Anticommutation bounds for Ising bonds with mixed axes on a sawtooth ring of 6 triangles

With Pauli matrices X, Y, Z on 12 sites, H is the sum of
−XᵢXⱼ on i–j = 1–2, 1–12, 2–3, 3–4, 4–5, 5–7, 6–7, 9–10, 9–11, 11–12
−ZᵢZⱼ on i–j = 5–6, 7–8, 8–9, 10–11
−YᵢYⱼ on i–j = 1–3, 1–11, 3–5, 7–9
Bound its lowest eigenvalue E₀.

Bounds, including those on the stars' eigenvalues, are rounded outwards (lower ones down, upper ones up). Percentages come from the printed bounds.

The 18 terms alone give E₀ ≥ −18×1 = −18. If strings P anticommute in pairs, (Σ cP)² = Σ c². Split H into such groups, and add up their minima:
  −X₂X₃ − Y₁Y₃ ≥ −√2
  −X₅X₇ − Z₅Z₆ − Y₃Y₅ ≥ −√3
  −X₆X₇ − Z₇Z₈ ≥ −√2
  −X₉X₁₁ − Z₈Z₉ − Y₇Y₉ ≥ −√3
  −X₁₁X₁₂ − Z₁₀Z₁₁ − Y₁Y₁₁ ≥ −√3
  the 5 terms left, one by one, ≥ −5
So E₀ ≥ −5×1 − 2×√2 − 3×√3 ≥ −13.025.

Halving some terms between two groups does better:
  −X₁X₂ ≥ −1
  −X₁X₁₂ − 0.5Y₁Y₃ ≥ −√1.25
  −X₂X₃ ≥ −1
  −X₃X₄ − 0.5Y₁Y₃ ≥ −√1.25
  −X₄X₅ − 0.5Z₅Z₆ − 0.5Y₃Y₅ ≥ −√1.5
  −X₅X₇ − 0.5Z₅Z₆ − 0.5Y₃Y₅ ≥ −√1.5
  −X₆X₇ − Z₇Z₈ − 0.5Y₇Y₉ ≥ −1.5
  −X₉X₁₀ − Z₈Z₉ − 0.5Y₇Y₉ ≥ −1.5
  −X₉X₁₁ − 0.5Z₁₀Z₁₁ − 0.5Y₁Y₁₁ ≥ −√1.5
  −X₁₁X₁₂ − 0.5Z₁₀Z₁₁ − 0.5Y₁Y₁₁ ≥ −√1.5
So E₀ ≥ −2×1 − 2×√1.25 − 4×√1.5 − 2×1.5 ≥ −12.136.

Or split H into stars, each with half of each of one site's bonds. Their lowest eigenvalues are at least −1.415 for {1,3}, −1 for {2,4,8,12}, −1.225 for {5,7,9,11} and −0.708 for {6,10}, so E₀ ≥ −13.146.

From above, take a stabilizer state with X₁X₂ = X₁X₁₂ = X₂X₃ = X₃X₄ = X₄X₅ = X₅X₇ = X₆X₇ = X₉X₁₀ = X₉X₁₁ = X₁₁X₁₂ = +1. The other 8 terms average 0, as each anticommutes with one of these (Z₅Z₆ with X₄X₅, Z₇Z₈ with X₅X₇, Z₈Z₉ with X₉X₁₀, Z₁₀Z₁₁ with X₉X₁₀, Y₁Y₃ with X₁X₂, Y₁Y₁₁ with X₁X₂, Y₃Y₅ with X₂X₃, Y₇Y₉ with X₅X₇). So E₀ ≤ −10×1 = −10.

A Lanczos vector on 4096 states certifies E₀ ≤ −11.39355. Relative to that upper bound, the groups are 6.5% off, the stars 15% and the stabilizer state 12%. A moment bound minimizes ⟨H⟩ requiring only ⟨O†O⟩ ≥ 0, for O in the span of 1 and:
  the 36 single Paulis (51 moments after symmetry): no gain over −18
  the 18 terms, knowing only which anticommute (Lovász): E₀ ≥ −11.916, 4.6% off
  the terms, with their true products (76 moments): E₀ ≥ −11.916, 4.6% off
  + all strings on a site or bond (402 moments, 0.2 s): E₀ ≥ −11.517, 1.1% off
  + products of touching terms (580 moments, 0.6 s): E₀ ≥ −11.3972, 0.032% off
  + products of any two terms (1473 moments, 7 s): E₀ ≥ −11.39361, <0.001% off

Uncertified means of each type of term:
term | Lovász | last relaxation | a ground state
XX | 0.845 | 0.856 | 0.856
ZZ | 0.526 | 0.460 | 0.461
YY | 0.340 | 0.248 | 0.248